How much do the electrons of U⁷⁹⁺ repel?

U⁷⁹⁺ (aluminium-like uranium) has 13 electrons and a fixed nucleus, with H = Σᵢ(−½∇ᵢ² − 92/rᵢ) + W (continuum, nonrelativistic, atomic units), where W sums 1/rᵢⱼ over 78 pairs. Bound ⟨W⟩ and ⟨Σ1/rᵢ⟩ in an exact ground state, of energy E.

Bounds are rounded outwards (lower ones down, upper ones up). The gap and percentages come from the printed numbers.

The Hartree–Fock determinant [Ne] 3s² 3p ²P° gives E ≤ −17294. So for any number t, a lower bound L on H + tW gives, in the ground state, t⟨W⟩ ≥ L − E ≥ L + 17294. Smearing the 13 electrons to Gaussians of width s lowers their repulsion, and their difference from a screening charge (charges q shaped like exp(−r²/a²)) has a positive Coulomb energy. Dropping that square gives Onsager's inequality W ≥ Σᵢu(rᵢ) − D, with u(r) = maxₛ[Σq erf(r/√(a² + s²))/r − 1/(√(2π)s)] and D = ΣΣqq′/√(π(a² + a′²)). That leaves independent electrons, whose lowest levels we add up. At t = 0, (q, a) = (1.8, 0.016), (6.8, 0.049), (4.4, 0.13) gives D ≤ 1095.86 (the unrounded sum of self-energies near 80.8, 376, 59.4 and cross terms near 268, 68.2, 243). At a few radii, with one term for each Gaussian and the smeared electron's self-energy last, adding the terms as rounded:

r | best s | u(r) | screened charge 92 − ru
0.01 | 0.011 | 96 + 151 + 38 − 36 = 249 | 89.5
0.02 | 0.014 | 73 + 143 + 38 − 28 = 226 | 87.5
0.05 | 0.025 | 35.4 + 109.0 + 35.8 − 16.0 = 164.2 | 83.8
0.1 | 0.046 | 17.9 + 65.6 + 30.6 − 8.7 = 105.4 | 81.5
0.2 | 0.095 | 9.0 + 33.7 + 20.3 − 4.2 = 58.8 | 80.2

Lower bounds on the filled levels of −½∇² − 92/r + u are 1s² −3998.26, 2s² −911.36, 2p⁶ −896.25, 3s² −385.38, 3p −379.60, so E ≥ −16347.10 − 1095.86 ≥ −17443. That gap, 149 or 0.86% of the upper bound's size, gets divided by t, so t can't be small, while a large t distorts the atom.

The ground state's kinetic energy is |E| (virial theorem), so rescaling it gives the sharper 2|E| − t⟨W⟩ ≤ 2√(|E||L|). As |E| − √(|E||L|) grows with |E| here, 17294 may stand for |E|. The table shows both versions.

t | L | ⟨W⟩, plain | ⟨W⟩, rescaled
−1 | −18339 | ≤ 1045 | ≤ 1030
−0.95 | −18294 | ≤ 1053 | ≤ 1038
−0.7 | −18066 | ≤ 1103 | ≤ 1091
−0.5 | −17887 | ≤ 1186 | ≤ 1177
−0.2 | −17620 | ≤ 1630 | ≤ 1623
0.7 | −16840 | ≥ 648 | ≥ 652
1.5 | −16174 | ≥ 746 | ≥ 759
2 | −15771 | ≥ 761 | ≥ 779
3 | −14996 | ≥ 766 | ≥ 793
5 | −13578 | ≥ 743 | ≥ 788
7 | −12357 | ≥ 705 | ≥ 764

At t = −1, the repulsion is gone, and L = −92²(2/2 + 8/8 + 3/18). Hence ⟨W⟩ ≤ 2(17294 − √(17294 × 18339))/(−1) ≤ 1030.

At t = 3, with u and D multiplied by 4, (q, a) = (2, 0.018), (6.5, 0.056), (4.4, 0.16) gives 4D ≤ 3757.36 (the unrounded sum of self-energies near 355, 1204, 193 and cross terms near 998, 247, 761) and, per electron, the lower bounds 1s² −3395.20, 2s² −530.23, 2p⁶ −481.20, 3s² −171.94, 3p −156.67, so H + tW ≥ −11238.61 − 3757.36 ≥ −14996. Hence ⟨W⟩ ≥ 2(17294 − √(17294 × 14996))/3 ≥ 793.

So 793 ≤ ⟨W⟩ ≤ 1030, around the determinant's 1019. The width is 23% of that value and 1.6 times the energy gap, and rescaling removed 15% of the plain interval. The virial theorem also gives 92⟨Σ1/rᵢ⟩ = ⟨W⟩ + 2|E|, so ⟨Σ1/rᵢ⟩ is between (793 + 34588)/92 ≥ 384.5 and (1030 + 34886)/92 ≤ 390.4. The determinant has 2 × 91.48 + 2 × 22.02 + 6 × 21.98 + 2 × 9.41 + 1 × 9.36 ≈ 387.1, subshell by subshell. The ratio of repulsion to nuclear attraction, ⟨W⟩/(⟨W⟩ + 2|E|), lies between 0.022 and 0.029.